The monomer–dimer gas on the edge-decorated honeycomb lattice with two types of bond

The infinite edge-decorated honeycomb lattice has sites A to E in each cell (r₁,r₂). With a bare letter meaning cell 0, the bonds of type 1 are the translates of A–B, A–C and A–E(0,−1); those of type 2 are the translates of B–D(−1,0), C–D and D–E. Dimers cover bonds, no two sharing a site, with activity 3z on type 1 and z on type 2, where z = 1/2. Bound the pressure p = lim (ln Z)/N per site.

Bounds are rounded outwards (lower ones down, upper ones up), and the gaps between them come from the printed numbers.

By Heilmann–Lieb the matching polynomial's roots are real, with squares x ≤ 4×6 = 24, as a path continues along bonds of total weight at most 6. So p is the mean of g(x) = ½ ln(1 + (1/2)x), whose derivatives alternate in sign. By Godsil, ⟨xᵏ⟩ counts closed walks of length 2k on the tree of self-avoiding paths, each outward step weighted by its activity over z.

From A, the paths of 1, 2, … steps weigh 9, 9, 18, 54, 324, and the closed walks of 2, 4, … steps 9, 9² + 3×3×1 = 90, 9³ + 2×9×9 + 3×3×1² + 18 = 918, then 9450 and 98010.
From B, C or E, the paths of 1, 2, … steps weigh 4, 20, 24, 72, 144, and the closed walks of 2, 4, … steps 4, 4² + 3×6 + 2 = 36, 4³ + 2×4×20 + 3×6² + 2² + 24 = 360, then 3708 and 38664.
From D, the paths of 1, 2, … steps weigh 3, 9, 54, 54, 108, and the closed walks of 2, 4, … steps 3, 3² + 3×3 = 18, 3³ + 2×3×9 + 3×3² + 54 = 162, then 1674 and 17982.
With one ring of 12 bonds per cell, of total weight 729, the mean first departs from that on the tree of all non-reversing paths at k = 12: 3730453432488/5 − 24×729/5 = 3730453414992/5.

For k = 0, 1, …, the moments mₖ = ⟨xᵏ⟩ begin 1, 24/5, 216/5, 432, 22248/5, 231984/5, 2438424/5, 25804656/5. The means of (24 − x)xᵏ begin 96/5, 72, 3024/5, 29592/5, 301968/5, 3129192/5.

A Gauss, Radau or Lobatto rule replaces the spectrum by a few weighted nodes with the same moments up to order K, fixing none, one or both ends of x's range as nodes. The others are the roots of a polynomial that is orthogonal under the weight which vanishes at those ends. The rule integrates a Hermite interpolant of g, whose remainder has one sign, so rules with a node at 0 give lower bounds and the others upper bounds.
K = 1: Lobatto gives (4/5) g(0) + (1/5) g(24), so p ≥ 0.256.
   Gauss gives g(24/5), so p ≤ 0.612.
K = 2: Radau gives (7/15) g(0) + (8/15) g(9), so p ≥ 0.454.
   Radau gives (128/135) g(15/4) + (7/135) g(24) ≈ 0.5006 + 0.0665, so p ≤ 0.568.
K = 3: Lobatto gives (31/70) g(0) + (50/91) g(42/5) + (1/130) g(24) ≈ 0 + 0.4529 + 0.0099, so p ≥ 0.462.
   Gauss, from the roots of 7x² − 78x + 72, gives 0.5847 g((39 − 3√113)/7) + 0.41534 g((39 + 3√113)/7) ≈ 0.1201 + 0.3743, so p ≤ 0.495.
K = 4: Radau, from the roots of x² − 13x + 27, gives (13/45) g(0) + 0.3328 g((13 − √61)/2) + 0.3783 g((13 + √61)/2) ≈ 0 + 0.1384 + 0.3452, so p ≥ 0.4836.
   Radau, from the roots of 31x² − 338x + 291, gives 0.57346 g(0.94240) + 0.42576 g(9.9608) + (13/16725) g(24) ≈ 0.11070 + 0.38073 + 0.00100, so p ≤ 0.4925.
K = 5: Lobatto, from the roots of 97x² − 1236x + 2409, gives 0.2755 g(0) + 0.3393 g(2.402) + 0.3851 g(10.34) + (1/9539) g(24) ≈ 0 + 0.1338 + 0.3504 + 0.0001, so p ≥ 0.4843.
   Gauss, from the roots of 13x³ − 204x² + 741x − 360, gives 0.47407 g(0.57289) + 0.1699 g(4.591) + 0.3560 g(10.53) ≈ 0.05970 + 0.10131 + 0.32663, so p ≤ 0.4877.
K = 6: Radau, from the roots of 5x³ − 108x² + 669x − 936, gives (16/65) g(0) + 0.34275 g(1.9666) + 0.16395 g(8.731) + 0.247144 g(10.9024) ≈ 0 + 0.11735 + 0.13772 + 0.23037, so p ≥ 0.4854.
   Radau, from the roots of 553x³ − 8220x² + 26529x − 11016, gives 0.44285 g(0.4861) + 0.19010 g(3.918) + 0.36702 g(10.46) + (4/122765) g(24) ≈ 0.0482 + 0.1031 + 0.3357 + 4×10⁻⁵, so p ≤ 0.4871.

Gaps are relative to the last row's midpoint, p ≈ 0.486, and some odd K are skipped.
K | p ≥ | p ≤ | gap/p
6 | 0.4854 | 0.4871 | 0.35%
7 | 0.48549 | 0.48586 | 0.076%
8 | 0.48571 | 0.48584 | 0.027%
10 | 0.485732 | 0.485757 | 0.0051%
12 | 0.4857363 | 0.4857381 | 0.00037%
13 | 0.48573641 | 0.48573708 | 0.00014%
These rules and 13 exact moments took 0.09 s. The Mayer series begins 6/5 − 27/10 + 9 − 2781/80 ≈ −27.26, with growing terms. Over a range of z, K = 8 gives:
z | p ≥ | p ≤
1/8 | 0.204407 | 0.204408
1/4 | 0.325995 | 0.326003
1/2 | 0.48571 | 0.48584
1 | 0.6802 | 0.6813
2 | 0.9028 | 0.9081
5 | 1.226 | 1.251

The covered share of the sites is ρ = ⟨zx/(1 + zx)⟩. Its derivatives in x alternate too, and the rules without the top node are Padé approximants. These are the first few.
ρ ≤ 24z/(5 + 24z) ≤ 0.7059
ρ ≥ 24z/(5 + 45z) ≥ 0.4363
ρ ≤ (168z + 360z²)/(35 + 390z + 360z²) ≤ 0.5438
ρ ≥ (24z + 96z²)/(5 + 65z + 135z²) ≥ 0.5052
ρ ≤ (312z + 2088z² + 1800z³)/(65 + 1020z + 3705z² + 1800z³) ≤ 0.5231
K = 13 gives 0.5137643 ≤ ρ ≤ 0.5137717. The Bethe approximation, which ignores rings, gives p ≈ 0.48573661, and that is not excluded by the bounds.